Seven particles with springs and Coulomb repulsion in two dimensions: the lowest level of each permutation symmetry

Seven particles of equal mass move in the two-dimensional continuum at zero total momentum, with H = Σpᵢ²/2m + Σv(rᵢⱼ) over 21 pairs and v(r) = r² + 3/r. Units are ħ = m = 1. Functions of their positions are sorted by Young diagrams, from the symmetric [7] to the antisymmetric [1,1,1,1,1,1,1]. Bound the bottom E of the spectrum for each diagram. Which orderings follow?

Bounds are rounded outwards (lower ones down, upper ones up). Gaps come from the printed numbers.

Pairs. At zero total momentum H is the sum over pairs of ap² + v with a = 2/7 (Hall–Post), so an even pair is above that operator's lowest even level, and an odd pair above its lowest odd one. These are at least 4.841 and 5.078. On average, even pairs outnumber odd ones by the diagram's content, Σ(column − row).
Stars. H is also half the sum, over each choice of a central particle, of the others moving independently around it in ap² + v with a = 1/6 (Lévy-Leblond). They must fill its levels as if each column of the diagram were one kind of fermion. Let Fₙ be the sum of the lowest n states; labels such as 1p count the levels within a partial wave. A column of length n then contributes [(7 − n)Fₙ + nFₙ₋₁]/2. The lowest states are at or above 4.629 (1s), 4.766 (1p ×2), 5.123 (1d ×2) and 5.620 (1f ×2).
diagram | content | even, odd pairs | pairs: E ≥
[7] | 21 | 21, 0 | 101.6
[6,1] | 14 | 17.5, 3.5 | 102.4
[5,2] | 9 | 15, 6 | 103.0
[5,1,1] | 7 | 14, 7 | 103.3
[4,3] | 6 | 13.5, 7.5 | 103.4
[4,2,1] | 3 | 12, 9 | 103.7
[4,1,1,1] | 0 | 10.5, 10.5 | 104.1
[3,3,1] | 1 | 11, 10 | 104.0
[3,2,2] | −1 | 10, 11 | 104.2
[3,2,1,1] | −3 | 9, 12 | 104.5
[3,1,1,1,1] | −7 | 7, 14 | 104.9
[2,2,2,1] | −6 | 7.5, 13.5 | 104.8
[2,2,1,1,1] | −9 | 6, 15 | 105.2
[2,1,1,1,1,1] | −14 | 3.5, 17.5 | 105.8
[1,1,1,1,1,1,1] | −21 | 0, 21 | 106.6
Stars beat pairs for none of these; for [1,1,1,1,1,1,1] they give 3.5 F₆ ≥ 105.0.

Upper bounds come from one determinant for each column, a product that has exactly that symmetry because the columns fill nested sets of oscillator orbitals, the lowest being exp(−r²/2s), filled in the order x, y, xx, xy, …. With Q quanta, their internal kinetic energy is (Q + 6)/2s, and their potential energy is a sum of Talmi integrals Iₖ, the means of v in the densities r²ᵏ exp(−r²/2s). As v is convex in r², any tangent α + λr² lies below it, and that solvable problem bounds E from the same side (envelope theory). The gap to the best lower bound is relative to the trial state's kinetic energy.
diagram | Q | ⟨V⟩ | s | E ≤ | envelope: E ≥ | gap
[7] | 0 | 21I₀ | 1.01 | 124.0 | 86.9 | 754%
[6,1] | 1 | (35/2)I₀ + (7/2)I₁ | 0.873 | 124.3 | 88.3 | 546%
[5,2] | 2 | (59/4)I₀ + (11/2)I₁ + (3/4)I₂ | 0.772 | 124.6 | 90.0 | 417%
[5,1,1] | 2 | 14I₀ + 7I₁ | 0.765 | 123.3 | 90.0 | 383%
[4,3] | 3 | (51/4)I₀ + 6I₁ + (9/4)I₂ | 0.696 | 125.1 | 91.8 | 336%
[4,2,1] | 3 | (23/2)I₀ + (17/2)I₁ + I₂ | 0.685 | 123.0 | 91.8 | 294%
[4,1,1,1] | 4 | (81/8)I₀ + 10I₁ − (11/8)I₂ + (9/4)I₃ | 0.631 | 124.6 | 93.7 | 259%
[3,3,1] | 4 | (39/4)I₀ + (17/2)I₁ + (11/4)I₂ | 0.625 | 123.3 | 93.7 | 241%
[3,2,2] | 4 | 9I₀ + 10I₁ + 2I₂ | 0.619 | 121.9 | 93.7 | 219%
[3,2,1,1] | 5 | (131/16)I₀ + (181/16)I₁ − (27/16)I₂ + (51/16)I₃ | 0.579 | 124.3 | 95.8 | 208%
[3,1,1,1,1] | 6 | (25/4)I₀ + (107/8)I₁ − (7/2)I₂ + (39/8)I₃ | 0.536 | 123.8 | 98.0 | 169%
[2,2,2,1] | 6 | 6I₀ + (99/8)I₁ − (3/4)I₂ + (27/8)I₃ | 0.532 | 122.8 | 98.0 | 160%
[2,2,1,1,1] | 7 | (79/16)I₀ + (221/16)I₁ − (63/16)I₂ + (99/16)I₃ | 0.501 | 124.0 | 100.3 | 145%
[2,1,1,1,1,1] | 8 | 3I₀ + 17I₁ − 8I₂ + 9I₃ | 0.469 | 123.0 | 102.7 | 115%
[1,1,1,1,1,1,1] | 11 | (173/8)I₁ − (39/2)I₂ + (207/8)I₃ − (53/4)I₄ + (25/4)I₅ | 0.409 | 125.4 | 110.5 | 72%

What follows. The bounds order 0 of the 105 pairs of diagrams.